An interlayer exciton above a metal gate

The carriers' planes are d = 0.5 apart, and the nearer is 5 from the gate, so v = 1/√(r² + 0.25) − 1/√(r² + 110.25). In excitonic units the relative motion in the continuum plane has H = −½∇² + V, with V = −v. Enclose E, the lowest level with angular momentum m = 0.

Bounds are rounded outwards (lower ones down, upper ones up), and coefficients so as to raise the parabola. Gaps and percentages come from the printed numbers.

Near 0, v ≈ 40/21, and far out v ≈ 55/r³. Since V ≥ −1/r, the Coulomb level with no nodes, n = 1/2, gives E ≥ −1²/(2·0.5²) = −2. V is concave in r², so it lies below the parabola −1.001 + 0.2272r² that touches at r = 1.2. Its frequency is ω = √0.4544, so E ≤ −1.001 + ω ≤ −0.326.

The positive function ψ = (r + 0.41)^(0.451) exp(−1.1r) has
  Hψ/ψ = V − 0.605 + 1.0461/(r + 0.41) + 0.1237995/(r + 0.41)².
Interval arithmetic shows that this exceeds −0.635 everywhere, so by Barta's theorem E does too.
Some values, each from the unrounded v:
r | r·v | V | parabola | Hψ/ψ
0.04 | 0.0759 | −1.90 | −1.00 | 0.433
0.1 | 0.187 | −1.87 | −0.999 | 0.0562
0.3 | 0.486 | −1.62 | −0.981 | −0.506
0.6 | 0.711 | −1.19 | −0.919 | −0.633
0.9 | 0.789 | −0.876 | −0.817 | −0.611
1 | 0.800 | −0.800 | −0.774 | −0.600
2 | 0.783 | −0.392 | −0.0922 | −0.541
3 | 0.712 | −0.237 | 1.04 | −0.525
6 | 0.500 | −0.0834 | 7.18 | −0.522

Temple's E ≥ ⟨H⟩ − variance/(ρ − ⟨H⟩) needs a floor ρ under all but one level of m = 0. Counting nodes in a staircase below V gives ρ = −0.065. The trial φ = (1 + 1.3r)exp(−1.3r) has Hφ = (1.69 − 1.0985r)exp(−1.3r) + Vφ, so ⟨H⟩ ≈ 0.2817 − 0.8421 = −0.5604, the first term being kinetic, with variance 0.00179. Subtracting 0.00179/0.495 gives E ≥ −0.5641.

Lehmann's and Ritz's bounds from (1 + αr)exp(−αr), with a geometric sequence of α chosen afresh in each row. The moments (uncertified) are Ritz's, and the variance is that of the mixture with the highest Temple bound. Gaps are relative to the binding at the best upper bound.
functions | first α | ratio | ⟨r⟩ | ⟨v⟩ | variance | lower | upper | gap/binding | seconds, given the α
1 | 1.3 | – | 1.20 | 0.842 | 0.0018 | −0.5641 | −0.5604 | 0.0066 | 0.03
2 | 1.4 | 3 | 1.12 | 0.878 | 8.1e-4 | −0.5617 | −0.5600 | 0.0030 | 0.02
3 | 1.2 | 1.5 | 1.17 | 0.858 | 4.5e-4 | −0.56173 | −0.56100 | 0.0013 | 0.03
5 | 0.9 | 1.5 | 1.17 | 0.858 | 1.2e-5 | −0.5610417 | −0.5610340 | 1.4e-5 | 0.04
8 | 0.6 | 1.5 | 1.17 | 0.858 | 1.7e-6 | −0.56103576 | −0.56103548 | 5.0e-7 | 0.06

So −0.56103576 ≤ E ≤ −0.56103548. Half of the variance comes from r < 0.45 with one function, and from r < 6.4 with 8. Relative to the binding energy, the earlier lower bounds fall short of the best upper one by 256% (Coulomb) and 13% (Barta).

Varying d:
d | parabola | lower | upper
0.175 | −0.386 | −0.96973 | −0.96971
0.35 | −0.357 | −0.69270 | −0.69269
0.5 | −0.326 | −0.56104 | −0.56103
0.7 | −0.29 | −0.44856 | −0.44855
1.4 | −0.1986 | −0.26076 | −0.26075